Four strictly correlated electrons in a row of four model atoms

On a continuous line, the density ρ is a sum of normalized peaks, with weights 1 for exp(−1.5|x|), 1 for exp(−|x − 3|), 1 for exp(−1.5|x − 7|) and 1 for exp(−2|x − 10|). Pairs at distance d repel with w = 1/(d + 1). V is the least mean repulsion of any plan, a joint distribution of the four positions with density ρ.

Bounds on the repulsion are rounded outwards (lower ones down, upper ones up), but the terms of a sum to the nearest. Gaps come from the printed numbers.

Let N(x) be the mean number to the left of x. For falling, convex w, Seidl's plan is optimal (Colombo, De Pascale and Di Marino): draw t uniformly from (0, 1), and put the electrons where N(x) = t, t + 1, t + 2 and t + 3. It keeps the count in every interval as steady as whole numbers allow. Here the electrons' territories meet at x = 1.20, 5.40 and 8.73.

To bound its energy, cut t into K equal slices. Since w is convex, a pair's mean repulsion in a slice is at least w at its mean distance (Jensen), and at most the chord of w there, drawn across all distances that the positions' ranges allow (w at the least, if they are unbounded). For K = 5, with the chords from unrounded positions:
t | ranges of the positions | mean positions | repulsion ≥ | ≤
0 to 0.2 | −∞ to −0.66, 1.20 to 2.17, 5.40 to 6.44, 8.73 to 9.57 | −1.344, 1.703, 6.018, 9.233 | 0.2471 + 0.1196 + 0.0864 + 0.1881 + 0.1172 + 0.2372 ≥ 0.995 | 1.152
0.2 to 0.4 | −0.66 to −0.18, 2.17 to 2.79, 6.44 to 6.87, 9.57 to 9.90 | −0.39, 2.51, 6.67, 9.75 | 0.2564 + 0.1241 + 0.0898 + 0.1938 + 0.1214 + 0.2451 ≥ 1.030 | 1.041
0.4 to 0.6 | −0.18 to 0.10, 2.79 to 3.23, 6.87 to 7.16, 9.90 to 10.12 | −0.036, 3.010, 7.012, 10.007 | 0.2472 + 0.1243 + 0.0906 + 0.1999 + 0.1250 + 0.2503 ≥ 1.037 | 1.042
0.6 to 0.8 | 0.10 to 0.49, 3.23 to 3.90, 7.16 to 7.61, 10.12 to 10.47 | 0.280, 3.528, 7.361, 10.272 | 0.2354 + 0.1237 + 0.0910 + 0.2069 + 0.1291 + 0.2557 ≥ 1.041 | 1.053
0.8 to 1 | 0.49 to 1.20, 3.90 to 5.40, 7.61 to 8.73, 10.47 to ∞ | 0.80, 4.56, 8.08, 10.97 | 0.2101 + 0.1208 + 0.0895 + 0.2212 + 0.1350 + 0.2571 ≥ 1.033 | 1.213

Averaging over the slices, with the last upper bound standing for V in gap/V:
K | V ≥ | V ≤ | gap/V | time
1 | 1.02 | 3.08 | 200% | 0.02 s
2 | 1.02 | 1.35 | 32% | 0.02 s
5 | 1.0272 | 1.1002 | 7.1% | 0.06 s
20 | 1.0284 | 1.0366 | 0.80% | 0.1 s
100 | 1.02873 | 1.02962 | 0.086% | 0.7 s
500 | 1.028788 | 1.028910 | 0.012% | 4 s

The dual certificate is the Kantorovich potential u, whose slope at x is the leftward force from the other electrons when one is at x. With u(−∞) = 0, uncertified and from unrounded positions:
x | ρ | N(x) | the others | u′ | u
−2 | 0.041 | 0.028 | 1.3, 5.6, 8.9 | 0.07 | 0.44
−1 | 0.18 | 0.121 | 1.8, 6.2, 9.4 | 0.09 | 0.52
0 | 0.77 | 0.525 | 3.1, 7.0, 10.0 | 0.08 | 0.61
1 | 0.24 | 0.956 | 5.0, 8.4, 11.2 | 0.06 | 0.69
2 | 0.22 | 1.159 | −0.8, 6.3, 9.5 | −0.02 | 0.69
3 | 0.51 | 1.496 | 0.0, 7.0, 10.0 | −0.01 | 0.68
4 | 0.19 | 1.820 | 0.5, 7.7, 10.5 | 0.01 | 0.68
5 | 0.11 | 1.957 | 1.0, 8.4, 11.2 | 0.03 | 0.70
6 | 0.19 | 2.087 | −1.2, 1.6, 9.2 | 0.01 | 0.72
7 | 0.76 | 2.492 | 0.0, 3.0, 10.0 | 0.01 | 0.73
8 | 0.19 | 2.894 | 0.8, 4.5, 10.8 | 0.01 | 0.73
9 | 0.17 | 3.042 | −1.7, 1.4, 5.7 | −0.08 | 0.71
10 | 1.0 | 3.494 | 0.0, 3.0, 7.0 | −0.09 | 0.63
11 | 0.14 | 3.931 | 0.9, 4.8, 8.2 | −0.10 | 0.54

Moving the peaks, with their shapes fixed (K = 200):
centres | V ≥ | V ≤
0, 1.5, 3.5, 5 | 1.64151 | 1.64211
0, 2.25, 5.25, 7.5 | 1.26897 | 1.26943
0, 4.5, 10.5, 15 | 0.74168 | 0.74197
0, 6, 14, 20 | 0.57811 | 0.57839